Five neutrons in the 0i13/2 shell with a hexadecapole force: bounds on the lowest I = 25/2 level

Five neutrons occupy one j = 13/2 orbit, a finite basis of 14 states. In MeV,
H = −n₀ − 0.44 n₂ + 0.28 n₄ + 0.38 n₆ − 0.19 n₈ − 0.3 n₁₀ + 0.49 n₁₂,
where n_J counts the pairs of angular momentum J = 0, 2, …, 12. The pair energies are those of a pure hexadecapole–hexadecapole attraction, rounded. Bound E, the lowest of the six levels with total spin I = 25/2.

Bounds are rounded outwards (lower ones down, upper ones up), and the certificate's collected terms down. Gaps and percentages come from the printed numbers.

⟨H⟩ depends only on the mean n_J ≥ 0, so minimizing it under any conditions that every state obeys bounds E from below. There are 5·4/2 = 10 pairs, so E ≥ 10·(−1) = −10. Written as a sum over pairs, I² fixes X = 6 n₂ + 20 n₄ + 42 n₆ + 72 n₈ + 110 n₁₀ + 156 n₁₂ at I(I + 1) + 5·3·j(j + 1) = 675/4 + 2925/4 = 900. These sum rules give −4.28, at n₀ = 20/11 and n₁₀ = 90/11.

The square of the rank-k multipole operator (k = 2, …, 13) can't be negative. Recoupled into pairs, it is G_k = 5 + 2 Σ R_k(J) n_J ≥ 0, with R_k(J) = −14{13/2 13/2 J; 13/2 13/2 k} (a 6j symbol). With v particles unpaired (the seniority), the quasi-spin Casimir gives n₀ = (5 − v)(11 − v)/28. The levels divide into 1 with v = 3 and 5 with v = 5, so n₀ ≤ 4/7.

Of these 13 inequalities the minimum violates four. Each step imposes the violated one that raises the bound most. Bounds come from the unrounded minima.
1. G₇ = 5 − (1385670 n₀ − 330429 n₂ − 177745 n₄ + 409149 n₆ − 465201 n₈ + 488675 n₁₀ + 155727 n₁₂)/692835 is −4.41 there. Imposing G₇ ≥ 0 gives E ≥ −3.43, at n₀ ≈ 0.9835, n₈ ≈ 2.416 and n₁₀ ≈ 6.600. In its place, n₀ ≤ 4/7 would give −3.59, G₃ (which was −2.2) would give −3.80 and G₉ (which was −1.9) would give −3.94.
2. G₂ = 5 + (260 n₀ + 213 n₂ + 115 n₄ − 6 n₆ − 106 n₈ − 125 n₁₀ + 13 n₁₂)/130 is −1.35 there. Imposing G₂ ≥ 0 gives E ≥ −3.35, at n₀ ≈ 0.293, n₂ ≈ 1.41, n₈ ≈ 0.556 and n₁₀ ≈ 7.74. In its place, n₀ ≤ 4/7 would give −3.38 and G₉ (which was −1.0) would give −3.40.
3. G₃ = 5 − (48620 n₀ + 31603 n₂ + 2105 n₄ − 19994 n₆ − 16654 n₈ + 10725 n₁₀ + 17303 n₁₂)/24310 is −0.45 there. Imposing G₃ ≥ 0 gives E ≥ −3.29, at n₀ ≈ 0.540, n₂ ≈ 1.04, n₈ ≈ 1.05, n₁₀ ≈ 7.21 and n₁₂ ≈ 0.157. In its place, G₈ (which was −0.86) would give −3.31.
Now all 13 hold. For a certificate, subtract the conditions with rounded multipliers, collect terms, and give all 10 pairs the lowest coefficient:
H ≥ H − 0.2066 G₇ − 0.2734 G₂ − 0.129 G₃ − 0.009465 (X − 900)
≥ 5.4735 − 0.8756 n₀ − 0.8756 n₂ − 0.1930 n₄ + 0.0109 n₆ − 0.8757 n₈ − 0.8757 n₁₀ − 0.8757 n₁₂
≥ 5.4735 − 10·0.8757 ≥ −3.29.
Leaving out one group at a time, the linear program falls to −3.49 without the odd-rank G_k and to −3.38 without the even-rank G_k, and can spare seniority.

Trial states in this sector bound E from above. The one of seniority 3, with n_J ≈ 0.57, 0.40, 0.52, 1.84, 1.41, 2.41, 2.84, gives E ≤ 0.51. One of greatest G₂, with n_J ≈ 0.01, 1.20, 1.31, 1.07, 1.27, 1.56, 3.58, gives E ≤ 1.29. The best I = 25/2 vector in 29 determinants (10 ms), with n_J ≈ 0.26, 0.63, 0.28, 1.34, 2.11, 3.40, 1.98, gives E ≤ −0.39. The best vector's excess of 2.90 MeV over −3.29 comes from the certificate's terms (multiplier times value in the unrounded state), led by 0.8866·1.34 for n₆ (41%), 0.2066·2.64 for G₇ (19%), 0.2734·1.95 for G₂ (18%), 0.129·3.28 for G₃ (15%) and 0.6827·0.281 for n₄ (7%).

For O of the form a†a†a† (T1) or a†a†a (T2), the three-body terms of O†O + OO† ≥ 0 cancel, which leaves 34 matrix conditions on the n_J, of size ≤ 7. Step 3 violates 15, above all T2 at rank 5/2. That one implies 6 n₀ + 25 n₂ + 157 n₄ + 6 n₆ + 94 n₈ − 59 n₁₀ + 13 n₁₂ ≥ 0, where step 3 has −295, and this cut alone gives −2.53. With all 34, a minimum (uncertified) has n_J ≈ 0.57, 1.02, 0.00, 0.15, 2.35, 4.43, 1.48.
conditions | E ≥ | gap | time
sum rules | −4.28 | 335% | <1 ms
linear program | −3.29 | 250% | 1 ms
+ T1 | −3.16 | 239% | 20 ms
+ T2 | −2.01 | 140% | 60 ms
Gaps to the upper bound are shares of the 1.16 MeV of binding below 0.77, the mean energy of all states. So −2.01 ≤ E ≤ −0.39 MeV, with the lower bound from the T2 row, whose own certificate isn't printed.

Nearby spins have these numbers of levels, two lower bounds and upper bound.
I | levels | linear program | + T1, T2 | E ≤
17/2 | 8 | −3.47 | −2.76 | −0.91
19/2 | 7 | −3.46 | −2.60 | −0.49
21/2 | 8 | −3.45 | −2.43 | −1.47
23/2 | 6 | −3.44 | −2.23 | −0.60
25/2 | 6 | −3.29 | −2.01 | −0.39
27/2 | 5 | −3.03 | −1.78 | −0.51
29/2 | 5 | −2.76 | −1.52 | −0.70
31/2 | 3 | −1.96 | −0.87 | 0.63
A further trial vector, of unrestricted spin, puts the ground state at or below −2.16. Run on all 22 possible spins, listed or not, the linear program leaves I ≤ 29/2 for it, the least bound among the rest being −2.15 at I = 33/2. Adding T1 and T2 leaves 3/2 ≤ I ≤ 23/2, the least bound among the rest being −2.01 at I = 25/2.